The first gap of a non-separable two-dimensional optical lattice, without searching the zone

An atom in the infinite continuum has H = −(∂x² + ∂y²) + V, of period 2π in each coordinate, with

V = −0.6 C₁ − 0.4 C₂ + 0.2 C₃
C₁ = cos x
C₂ = cos y
C₃ = cos x cos y

All quantities are dimensionless, and Eₙ(k) is the nth Bloch level. Bound Δ = min E₂(k) − max E₁(k).

Bounds are rounded outwards (lower ones down, upper ones up). Percentages and bounds on Δ come from the printed numbers.

First compare with separable potentials. For factors in [−1, 1], a product falls short of 1 by at most the sum of their shortfalls, and is at most the mean of their squares. Both bounds are exact at the origin:

−1 + cos x + cos y ≤ C₃ ≤ 1/2 + (1/4) cos 2x + (1/4) cos 2y
V ≥ V₋ = −0.2 − 0.4 cos x − 0.2 cos y
V ≤ V₊ = 0.1 − 0.6 cos x + 0.05 cos 2x − 0.4 cos y + 0.05 cos 2y

Their bands are sums of one-dimensional bands, whose edges are periodic or antiperiodic levels. Leaving out the constants:

axis | V₋: band 1 starts above | V₋: band 2 starts above | V₊: band 1 ends below
x | −0.076 | 0.427 | −0.082
y | −0.020 | 0.344 | 0.037

So E₁ ≤ 0.1 − 0.082 + 0.037 = 0.055 and, exciting along y, E₂ ≥ −0.2 − 0.076 + 0.344 = 0.068. That proves Δ ≥ 0.013.

Next put walls at x, y = ±π. Every Bloch state is allowed by free (Neumann) walls, and every state within hard (Dirichlet) walls obeys any Bloch condition. So at all k, E₂ is at least the second free level N₂, and E₁ at most the first hard level D₁. The box's states separate by parity. Term by term V ≥ −(0.6×1 + 0.4×1 + 0.2×1) = −1.2, and subdividing the cell proves V ≥ v = −0.801.

The factor cosⁿ(x/2) vanishes on the walls, and has ⟨−∂x²⟩ = n²/(8n − 4) and ⟨cos hx⟩ = n!²/[(n − h)!(n + h)!]. The product with n = 1 and 1 has kinetic energy 1/4 + 1/4, and ⟨C₁⟩ = 1/2, ⟨C₂⟩ = 1/2 and ⟨C₃⟩ = 1/4. So D₁ ≤ 0.050, which with the bound from V₋ gives Δ ≥ 0.018.

N₂ is the least of the second all-even free level and the other parities' lowest ones. To see how one is bounded, take the lowest that is odd only in y.

function | kinetic energy t | mean square
f₁ = sin(y/2) | 0.25 | 1/2
f₂ = cos x sin(y/2) | 1.25 | 1/4
f₃ = sin(3y/2) | 2.25 | 1/2
f₄ = cos x sin(3y/2) | 3.25 | 1/4
f₅ = cos 2x sin(y/2) | 4.25 | 1/4
f₆ = cos 2x sin(3y/2) | 6.25 | 1/4

C₁f₁ = f₂
C₂f₁ = −(1/2) f₁ + (1/2) f₃
C₃f₁ = −(1/2) f₂ + (1/2) f₄
Vf₁ = 0.2 f₁ − 0.7 f₂ − 0.2 f₃ + 0.1 f₄
C₁f₂ = (1/2) f₁ + (1/2) f₅
C₂f₂ = −(1/2) f₂ + (1/2) f₄
C₃f₂ = −(1/4) f₁ + (1/4) f₃ − (1/4) f₅ + (1/4) f₆
Vf₂ = −0.35 f₁ + 0.2 f₂ + 0.05 f₃ − 0.2 f₄ − 0.35 f₅ + 0.05 f₆

Orthogonal to f₁ and f₂, H ≥ t + v ≥ 2.25 − 0.801 = 1.449. So E = 0.21 is a lower bound if the Schur complement of H − E on f₁ and f₂ is nonnegative. Each other function lowers that by at most the product of its couplings over t + v − E, which leaves 1/2 × [[a, b], [b, c]], with
a = 0.24 − 0.04/1.239 − 0.005/2.239 ≥ 0.205
c = 0.62 − 0.0025/1.239 − 0.02/2.239 − 0.06125/3.239 − 0.00125/5.239 ≥ 0.589
|b| = |−0.35 + 0.01/1.239 + 0.01/2.239| ≤ 0.338
As a > 0 and ac ≥ b², this level is at least 0.21. That is above the 0.068 from V₋.

In large bases of sines and cosines, Ritz's method and a Schur complement, with V ≥ −0.801 on the omitted functions, give:

walls | first function | its energy | lowest level | second level
free | 1 | 0 | [−0.207, −0.206] | [0.848, 0.849]
free | sin(y/2) | 0.45 | [0.22919, 0.22920] | –
free | sin(x/2) | 0.55 | [0.396, 0.397] | –
free | sin(x/2) sin(y/2) | 1.05 | [0.947, 0.948] | –
hard | cos(x/2) cos(y/2) | 0.05 | [0.01296, 0.01297] | –

So N₂ ≥ 0.22919, from the sin(y/2) level, D₁ ≤ 0.01297, and Δ ≥ 0.21622. Conversely, E₂ ≤ 0.22920 at k = (0, 1/2) and E₁ ≥ 0.01296 at (1/2, 1/2), so Δ ≤ 0.21624. Reflected in the walls, a box's states are Bloch states, and here the walls lose nothing within the precision. Smaller bases, with at least one function for each level, fall short of that upper bound on Δ as follows.

kinetic energy up to | free functions | N₂ ≥ | D₁ ≤ | Δ ≥ | relative shortfall | time
1 | 6 | −0.06 | 0.06 | −0.12 | 155% | 12 ms
2.5 | 13 | 0.2275 | 0.0132 | 0.2143 | 0.90% | 31 ms
5 | 22 | 0.22918 | 0.01310 | 0.21608 | 0.074% | 13 ms
10 | 39 | 0.22919 | 0.01297 | 0.21622 | 0.0092% | 17 ms

Moving one pair of walls to 0 and 2π gives N₂ ≥ −0.127 and D₁ ≤ 0.49 for x; N₂ ≥ −0.077 and D₁ ≤ 0.289 for y. Each of these fails to separate the bands.